Lehmann's bounds on four ¹A′ levels of BeH₂⁴⁺ (isosceles triangle with apex angle 30°, R = 1.25 bohr)

Two electrons move in the continuum around fixed nuclei: Be and H(2) are each a distance R from H(1), at an angle of 30°, where R = 1.25. In atomic units Ĥ = h₁ + h₂ + 1/r₁₂, with h = −∇²/2 − 4/r_Be − 1/r_H(1) − 1/r_H(2). Energies omit the nuclear repulsion, 4/0.647 + 1/1.25 + 4/1.25 ≈ 10.182. The point group is Cs, with Be at (0.26, 0, 0), H(1) at (−0.89, −0.50, 0) and H(2) at (−0.15, 0.50, 0). In the sector ¹A′ (totally symmetric), the levels are E₀ ≤ E₁ ≤ …, with each multiplet counted once. Enclose the lowest few together.

Energy bounds are rounded outwards (lower ones and ρ down, upper ones up), and certified gaps are rounded up. Heights above E₀ and their percentages come from the printed bounds.

The states of h below −1.46 are counted by the eigenvalues above 1 of its Birman–Schwinger kernel. Expanding that in 1518 Sturmians, with a bound on the rest, shows that eigenvalue number 15 is at most 0.914, so there are only 14: 10×a′ + 4×a″. Gaussian orbitals |i⟩ approximate those, and 10×a′ + 4×a″ more allow for correlation. Bounds on their residuals prove h ≥ Σ eᵢ|i⟩⟨i| − 1.46(1 − P), where P projects on all 28. These are the main ones used below, with their radius about the centre of charge, their mean inverse distance from each kind of centre (which shows where they sit) and their e:

orbital | √⟨r²⟩ | ⟨1/r_Be⟩ | ⟨1/r_H(1)⟩ | ⟨1/r_H(2)⟩ | e
1a′ | 0.485 | 4.00 | 0.81 | 1.61 | −10.370
2a′ | 1.01 | 1.31 | 1.17 | 1.48 | −4.360
3a′ | 1.09 | 1.17 | 1.03 | 1.25 | −3.957
4a′ | 1.5 | 1.14 | 0.55 | 0.80 | −3.257
5a′ | 1.7 | 0.77 | 0.96 | 0.72 | −2.218
6a′ | 2.0 | 0.65 | 0.68 | 0.70 | −2.036
7a′ | 2.3 | 0.60 | 0.57 | 0.59 | −1.913

Without repulsion a configuration has its bare energy, the sum of its e. A state with an electron outside P is only known to lie above −10.370 − 1.46 = −11.830, a ceiling on every bound from these orbitals. Bazley's projection restores part of the repulsion: by Cauchy–Schwarz, 1/r₁₂ is at least the operator that is (Q r₁₂ Q)⁻¹ on a set Q of configurations and 0 elsewhere, so that replacement lowers every level.

Alone in Q, a configuration is lifted by 1/⟨r₁₂⟩, which is less than its true ⟨1/r₁₂⟩, while the others stay at their bare energies. The lowest few are:

sector | configuration | bare | ⟨r₁₂⟩ | bare + 1/⟨r₁₂⟩ | ⟨1/r₁₂⟩
¹A′ | (1a′)² | −10.370 − 10.370 = −20.740 | 0.5423 | −18.90 | 2.51
¹A′ | 1a′ 2a′ | −10.370 − 4.360 = −14.730 | 1.053 | −13.78 | 1.32
¹A′ | 1a′ 3a′ | −10.370 − 3.957 = −14.327 | 1.060 | −13.38 | 1.24
¹A′ | 1a′ 4a′ | −10.370 − 3.257 = −13.627 | 1.290 | −12.85 | 1.09
¹A′ | 1a′ 5a′ | −10.370 − 2.218 = −12.588 | 1.717 | −12.01 | 0.770
¹A′ | 1a′ 6a′ | −10.370 − 2.036 = −12.406 | 1.943 | −11.89 | 0.654
¹A′ | 1a′ 7a′ | −10.370 − 1.913 = −12.283 | 2.187 | −11.83 | 0.592

That projection supplies a ρ ≤ Eₙ. Take the lowest n Ritz functions ψ of K correlated Gaussians, with upper bounds λ and residuals r = (Ĥ − λ)ψ. If their matrix of (Ĥ − x)(Ĥ − ρ) has k negative eigenvalues, then at least k levels lie between x and ρ, so Eₙ₋ₖ > x. That is Lehmann's bound. Even with half its kinetic energy, h is certified to stay above −19. So with T the electrons' kinetic energy and any s > 0, Ĥ + c ≥ (T + s)/2 for c = 38 + s/2. Dividing the product by Ĥ + c gives a weighted bound, in which (ρ + c)μ takes the place of ‖r‖² when x is near λ, for a certified μ ≥ 2⟨r|(T + s)⁻¹|r⟩. For comparison, "one by one" estimates the gap from applying that to single functions from the top down, each taking as its ρ the better of the result for the level above and Bazley's bound on it.

¹A′ has 20·21/2 (a′⊗a′) + 8·9/2 (a″⊗a″) = 246 configurations. With Q made from the lowest orbitals:

orbitals | size of Q | E₀ ≥ | E₁ ≥ | E₂ ≥ | E₃ ≥ | E₄ ≥
1 | 1 | −18.897 | −14.730 | −14.327 | −13.627 | −12.588
2 | 3 | −18.861 | −14.327 | −13.751 | −13.627 | −12.588
3 | 6 | −18.857 | −13.756 | −13.627 | −13.363 | −12.588
4 | 7 | −18.853 | −13.755 | −13.627 | −13.363 | −12.588
6 | 16 | −18.812 | −13.737 | −13.360 | −12.810 | −12.406
9 | 31 | −18.804 | −13.712 | −13.351 | −12.807 | −12.267
14 | 65 | −18.793 | −13.709 | −13.321 | −12.777 | −11.976
21 | 141 | −18.734 | −13.659 | −13.270 | −12.733 | −11.933
28 | 246 | −18.523 | −13.590 | −13.214 | −12.672 | −11.902

Take n = 4, ρ = −11.902, s = 10 and c = 43. In brackets is each Ritz value's gap to its weighted lower bound, with both rounded outwards:

K | λ₀ | λ₁ | λ₂ | λ₃ | seconds
8 | −18.033 (13.379) | −13.109 (12.584) | −12.728 (10.917) | −12.278 (8.715) | 0.4
16 | −18.315 (0.875) | −13.398 (5.410) | −13.034 (4.698) | −12.532 (4.363) | 0.9
32 | −18.353 (0.207) | −13.509 (1.517) | −13.129 (1.844) | −12.609 (1.930) | 2.1
64 | −18.368 (0.035) | −13.538 (0.277) | −13.167 (0.387) | −12.635 (0.410) | 5.8
128 | −18.3711 (0.0063) | −13.544 (0.053) | −13.174 (0.068) | −12.640 (0.095) | 17
256 | −18.37154 (0.00079) | −13.5454 (0.0069) | −13.175 (0.011) | −12.640 (0.014) | 57

At K = 256, the certified gaps compare with the estimates from the matrix's diagonal alone:

level | ‖r‖²/(ρ − λ) | unweighted gap | μ(ρ + c)/(ρ − λ) | weighted gap | one by one
E₀ | 3.72/6.46954 ≈ 0.58 | 0.62 | 0.000162·31.098/6.46954 ≈ 0.00078 | 0.00079 | 0.00099
E₁ | 3.63/1.6434 ≈ 2.2 | 3.7 | 0.000357·31.098/1.6434 ≈ 0.0068 | 0.0069 | 0.031
E₂ | 3.73/1.273 ≈ 2.9 | 3.0 | 0.000424·31.098/1.273 ≈ 0.010 | 0.011 | 0.025
E₃ | 3.42/0.738 ≈ 4.6 | 3.2 | 0.000308·31.098/0.738 ≈ 0.013 | 0.014 | 0.013

level | leading configurations (uncertified) | best enclosure | height above E₀
E₀ | (1a′)² 98% | [−18.37233, −18.37154] | —
E₁ | 1a′ 2a′ 88%, 1a′ 3a′ 7% | [−13.5523, −13.5454] | [4.81924, 4.82693] (±0.080%)
E₂ | 1a′ 3a′ 88%, 1a′ 2a′ 7% | [−13.186, −13.175] | [5.18554, 5.19733] (±0.11%)
E₃ | 1a′ 4a′ 93% | [−12.654, −12.640] | [5.71754, 5.73233] (±0.13%)